Josephson-coupled rotors on two triangles that share a side

Each site has an angle θᵢ of period 2π, with Lᵢ = −i∂/∂θᵢ and θᵢⱼ = θᵢ − θⱼ. Enclose the lowest eigenvalue E₀ of
  (a) H = 2L₁² + 3L₂² + 3L₃² + 2L₄² − 16 cos θ₁₂ − 30 cos θ₁₃ − 30 cos θ₂₃ − 30 cos θ₂₄ − 30 cos θ₃₄
  (b) H = 3L₁² + 3L₂² + L₃² + L₄² − 60 cos θ₁₂ − 12 cos θ₁₃ − 60 cos θ₂₃ − 12 cos θ₂₄ − 12 cos θ₃₄
  (c) H = L₁² + L₂² + L₃² + 2L₄² − 20 cos θ₁₂ − 20 cos θ₁₃ − 20 cos θ₂₃ − 20 cos θ₂₄ − 20 cos θ₃₄
  (d) H = 2L₁² + L₂² + 2L₃² + 2L₄² − 40 cos θ₁₂ − 60 cos θ₁₃ − 60 cos θ₂₃ − 60 cos θ₂₄ − 40 cos θ₃₄

Bounds are rounded outwards (lower ones down, upper ones up). Percentages come from the rounded numbers as printed.

(a) For positive ψ, the least value of Hψ/ψ is a lower bound (Barta). Take ln ψ = (1/2) cos θ₁₂ + cos θ₁₃ + cos θ₂₃ + cos θ₂₄ + cos θ₃₄. With aᵢⱼ for its coefficients and sᵢ = Σⱼ aᵢⱼ, Lᵢ²ψ/ψ = Σⱼ aᵢⱼ cos θᵢⱼ − (Σⱼ aᵢⱼ sin θᵢⱼ)², and by Cauchy–Schwarz the square is at most sᵢΣⱼ aᵢⱼ sin²θᵢⱼ. The sites have s = 3/2, 5/2, 3, 2. For H = Σ CᵢLᵢ² − Σ Jᵢⱼ cos θᵢⱼ, a bond with cosine c then contributes at least −aᵢⱼ(Cᵢsᵢ + Cⱼsⱼ)(1 − c²) − [Jᵢⱼ − aᵢⱼ(Cᵢ + Cⱼ)]c:
  1–2: −(21/4)(1 − c²) − (27/2)c ≥ −27/2, at c = 1
  1–3: −12(1 − c²) − 25c ≥ −25, at c = 1
  2–3: −(33/2)(1 − c²) − 24c ≥ −555/22, at c = 8/11
  2–4: −(23/2)(1 − c²) − 25c ≥ −25, at c = 1
  3–4: −13(1 − c²) − 25c ≥ −1301/52, at c = 25/26
Adding the minima, E₀ ≥ −113.7466.

For an upper bound, take cos⁸(θ₁₃/2) cos⁸(θ₂₃/2) cos⁸(θ₂₄/2). These bonds form a tree, so their angles are independent. A power n has ⟨cos θ⟩ = n/(n + 1), and adds n²/(8n − 4) to ⟨L²⟩ at each end. A bond outside the tree has the product of these means along its path, as the sines average to 0. So ⟨H⟩ = 5·(16/15) + 6·(16/15) + 5·(16/15) − 16·(8/9)·(8/9) − 30·(8/9) − 30·(8/9) − 30·(8/9) − 30·(8/9)·(8/9) ≤ −99.2790.

Hence −113.7466 ≤ E₀ ≤ −99.2790, a gap of 39% of the trial energy's height above the classical minimum (136 − 99.279 = 36.721). Numerically (uncertified) E₀ ≈ −105.2313, so the lower bound has 59% of the slack.

(b) Take ln ψ = (3/2) cos θ₁₂ + (1/2) cos θ₁₃ + 2 cos θ₂₃ + (1/2) cos θ₂₄ + cos θ₃₄. The sites have s = 2, 4, 7/2, 3/2. The bonds give
  1–2: −27(1 − c²) − 51c ≥ −613/12, at c = 17/18
  1–3: −(19/4)(1 − c²) − 10c ≥ −10, at c = 1
  2–3: −31(1 − c²) − 52c ≥ −1637/31, at c = 26/31
  2–4: −(27/4)(1 − c²) − 10c ≥ −1129/108, at c = 20/27
  3–4: −5(1 − c²) − 10c ≥ −10, at c = 1
Adding the minima, E₀ ≥ −134.3435.

For an upper bound, take cos⁸(θ₁₂/2) cos¹²(θ₂₃/2) cos⁶(θ₂₄/2). So ⟨H⟩ = 6·(16/15) + 4·(36/23) + 4·(9/11) − 60·(8/9) − 12·(8/9)·(12/13) − 60·(12/13) − 12·(6/7) − 12·(12/13)·(6/7) ≤ −122.4107.

Hence −134.3435 ≤ E₀ ≤ −122.4107, a gap of 36% of the trial energy's height above the classical minimum (156 − 122.4107 = 33.5893). Numerically E₀ ≈ −127.2797, so the lower bound has 59% of the slack.

(c) Take ln ψ = (3/2) cos θ₁₂ + (3/2) cos θ₁₃ + cos θ₂₃ + cos θ₂₄ + cos θ₃₄. The sites have s = 3, 7/2, 7/2, 2. The bonds give
  1–2, 1–3: −(39/4)(1 − c²) − 17c ≥ −2677/156, at c = 34/39
  2–3: −7(1 − c²) − 18c ≥ −18, at c = 1
  2–4, 3–4: −(15/2)(1 − c²) − 17c ≥ −17, at c = 1
Adding the minima, E₀ ≥ −6733/78 ≥ −86.3206.

For an upper bound, take cos¹⁴(θ₁₂/2) cos¹⁴(θ₁₃/2) cos¹⁰(θ₂₄/2). So ⟨H⟩ = 2·(49/27) + 2·(49/27) + 3·(25/19) − 20·(14/15) − 20·(14/15) − 20·(14/15)·(14/15) − 20·(10/11) − 20·(14/15)·(14/15)·(10/11) ≤ −77.5691.

Hence −86.3206 ≤ E₀ ≤ −77.5691, a gap of 39% of the trial energy's height above the classical minimum (100 − 77.5691 = 22.4309). Numerically E₀ ≈ −81.6896, so the lower bound has 53% of the slack.

(d) Take ln ψ = cos θ₁₂ + 2 cos θ₁₃ + 2 cos θ₂₃ + (5/2) cos θ₂₄ + cos θ₃₄. The sites have s = 3, 11/2, 5, 7/2. The bonds give
  1–2: −(23/2)(1 − c²) − 37c ≥ −37, at c = 1
  1–3: −32(1 − c²) − 52c ≥ −425/8, at c = 13/16
  2–3: −31(1 − c²) − 54c ≥ −1690/31, at c = 27/31
  2–4: −(125/4)(1 − c²) − (105/2)c ≥ −533/10, at c = 21/25
  3–4: −17(1 − c²) − 36c ≥ −36, at c = 1
Adding the minima, E₀ ≥ −233.9412.

For an upper bound, take cos¹⁴(θ₁₃/2) cos¹⁸(θ₂₃/2) cos¹⁶(θ₂₄/2). So ⟨H⟩ = 4·(49/27) + 3·(81/35) + 3·(64/31) − 40·(14/15)·(18/19) − 60·(14/15) − 60·(18/19) − 60·(16/17) − 40·(18/19)·(16/17) ≤ −219.9510.

Hence −233.9412 ≤ E₀ ≤ −219.9510, a gap of 35% of the trial energy's height above the classical minimum (260 − 219.951 = 40.049). Numerically E₀ ≈ −224.7707, so the lower bound has 66% of the slack.